Thermal correlation of the spin-½ anisotropic XY ferromagnet in a field on the pyrochlore lattice at T = 16

The infinite pyrochlore lattice has sites A, B, C and D in each cell (x,y,z). The bonds are A–B, A–B(−1,0,0), A–C, A–C(0,−1,0), A–D, A–D(0,0,−1), B–C, B–C(1,−1,0), B–D, B–D(1,0,−1), C–D, C–D(0,1,−1) and their translates, where a bare letter means cell 0. Each site has Pauli matrices X, Y, Z, and H is the sum of −2 XᵢXⱼ − YᵢYⱼ over bonds and −2 Zᵢ over sites. Bound ⟨X₁X₂⟩, where spin 1 is on A and spin 2 is on B, in any equilibrium state at temperature T = 16 that has all of H's symmetries.

Bounds are rounded outwards (lower ones down, upper ones up), unless marked "about". Gaps come from the printed numbers.

In equilibrium no local operator a can lower the free energy, which gives the energy–entropy balance ⟨a†[H,a]⟩/T ≥ ⟨a†a⟩ ln(⟨a†a⟩/⟨aa†⟩). The right side is convex, and so at least its tangent (1 + t)⟨a†a⟩ − c⟨aa†⟩ whenever c ≥ eᵗ.

Number the nearby sites 3 = B(−1,0,0), 4 = C, 5 = C(0,−1,0), 6 = D, 7 = D(0,0,−1), 8 = A(1,0,0), 9 = C(1,−1,0), 10 = D(1,0,−1). Then [H, X₁] = 2iZ₁Y₂ + 2iZ₁Y₃ + 2iZ₁Y₄ + 2iZ₁Y₅ + 2iZ₁Y₆ + 2iZ₁Y₇ − 4iY₁ and [H, Z₁] = 4iY₁X₂ − 2iX₁Y₂ + 4iY₁X₃ − 2iX₁Y₃ + 4iY₁X₄ − 2iX₁Y₄ + 4iY₁X₅ − 2iX₁Y₅ + 4iY₁X₆ − 2iX₁Y₆ + 4iY₁X₇ − 2iX₁Y₇, and so on. Symmetry, with complex conjugation, reduces the averages needed below to m₁ = ⟨X₁X₂⟩, m₂ = ⟨Z₁⟩, m₃ = ⟨Y₁Y₂⟩, m₄ = ⟨X₂X₃⟩, m₅ = ⟨X₂X₅⟩, m₆ = ⟨Z₁Z₂⟩, m₇ = ⟨Y₂Y₃⟩ and m₈ = ⟨Y₂Y₅⟩. Each inequality is scaled to whole numbers.

For a lower bound:
a = −iY₂ has ⟨a†a⟩ = 1, ⟨aa†⟩ = 1 and ⟨a†[H,a]⟩ = 24m₁ + 4m₂, and with t = 0, c = 1 gives 6m₁ + m₂ ≥ 0.
a = X₂ − iY₂ has ⟨a†a⟩ = 2 + 2m₂, ⟨aa†⟩ = 2 − 2m₂ and ⟨a†[H,a]⟩ = 8 + 24m₁ + 8m₂ + 12m₃, and with t = 1/2, c = 5/3 gives 10 + 18m₁ − 70m₂ + 9m₃ ≥ 0.
Added with weights 67, 1, these make 10 + 420m₁ − 3m₂ + 9m₃ ≥ 0. As no m exceeds 1 in size, m₁ ≥ −11/210, about −0.052.

For an upper bound:
a = −Y₁Y₂ − Z₁Z₂ has ⟨a†a⟩ = 2 − 2m₁, ⟨aa†⟩ = 2 − 2m₁ and ⟨a†[H,a]⟩ = 48m₁ + 8m₂ + 20m₃ − 16m₄ − 32m₅, and with t = 0, c = 1 gives 12m₁ + 2m₂ + 5m₃ − 4m₄ − 8m₅ ≥ 0.
a = Z₂ + iX₁Y₂ − iY₁X₂ − Z₁ has ⟨a†a⟩ = 4 + 4m₁ + 4m₃ − 4m₆, ⟨aa†⟩ = 4 − 4m₁ − 4m₃ − 4m₆ and ⟨a†[H,a]⟩ = 24 + 136m₁ + 80m₃ + 16m₄ + 32m₅ − 24m₆ + 8m₇ + 16m₈, and with t = 3/2, c = 9/2 gives 19 − 39m₁ − 46m₃ + 2m₄ + 4m₅ − 19m₆ + m₇ + 2m₈ ≥ 0.
a = −iY₂ − X₁Z₂ − iY₁ − Z₁X₂ has ⟨a†a⟩ = 4 + 4m₁ + 4m₃ − 4m₆, ⟨aa†⟩ = 4 − 4m₁ + 4m₃ + 4m₆ and ⟨a†[H,a]⟩ = 16 + 128m₁ + 72m₃ + 16m₄ + 32m₅ − 16m₆ + 8m₇ + 16m₈, and with t = 3/2, c = 9/2 gives 18 − 40m₁ + 25m₃ + 2m₄ + 4m₅ + 54m₆ + m₇ + 2m₈ ≥ 0.
a = −iY₂ − X₁Z₂ + iY₁ + Z₁X₂ has ⟨a†a⟩ = 4 + 4m₁ − 4m₃ + 4m₆, ⟨aa†⟩ = 4 − 4m₁ − 4m₃ − 4m₆ and ⟨a†[H,a]⟩ = 16 + 128m₁ + 32m₂ + 8m₃ + 16m₄ + 32m₅ + 16m₆ − 8m₇ − 16m₈, and with t = 3/2, c = 9/2 gives 18 − 40m₁ + 4m₂ − 15m₃ + 2m₄ + 4m₅ − 54m₆ − m₇ − 2m₈ ≥ 0.
Added with weights 9, 3, 8, 7, these make 327 − 609m₁ + 46m₂ + 2m₃ − 3m₆ + 4m₇ + 8m₈ ≥ 0. As no m exceeds 1 in size, m₁ ≤ 130/203, about 0.640.

Imposing this for every a on k connected sites, at 12 equally spaced t up to ±0.6875, with stationarity and positive density matrices on k + 1 sites, is a semidefinite program. Gaps are relative to the last interval's midpoint, 0.296.
k | shapes of k sites | unknown averages | m₁ ≥ | m₁ ≤ | gap | time
1 | 1 | 4 | −0.023 | 1.000 | 346% | 0.08 s
2 | 1 | 23 | 0.034 | 0.686 | 220% | 0.2 s
3 | 3 | 190 | 0.068 | 0.523 | 154% | 8 s
The short upper bound above beats the row k = 2, whose grid lacks its t = 0 and 3/2.

At k = 3, the range is [−0.334, 0.973] without the balance inequalities, [0.064, 0.969] with only the negative t, [0.063, 0.525] with only the positive t, and [0.067, 0.630] with four t up to ±0.5625. Leaving out stationarity gives [0.067, 0.526]. At other temperatures, with the t spaced to suit, it is [0.028, 0.042] at T = 64, [0.049, 0.117] at T = 32, [0.069, 0.970] at T = 8 and [0.058, 0.971] at T = 4.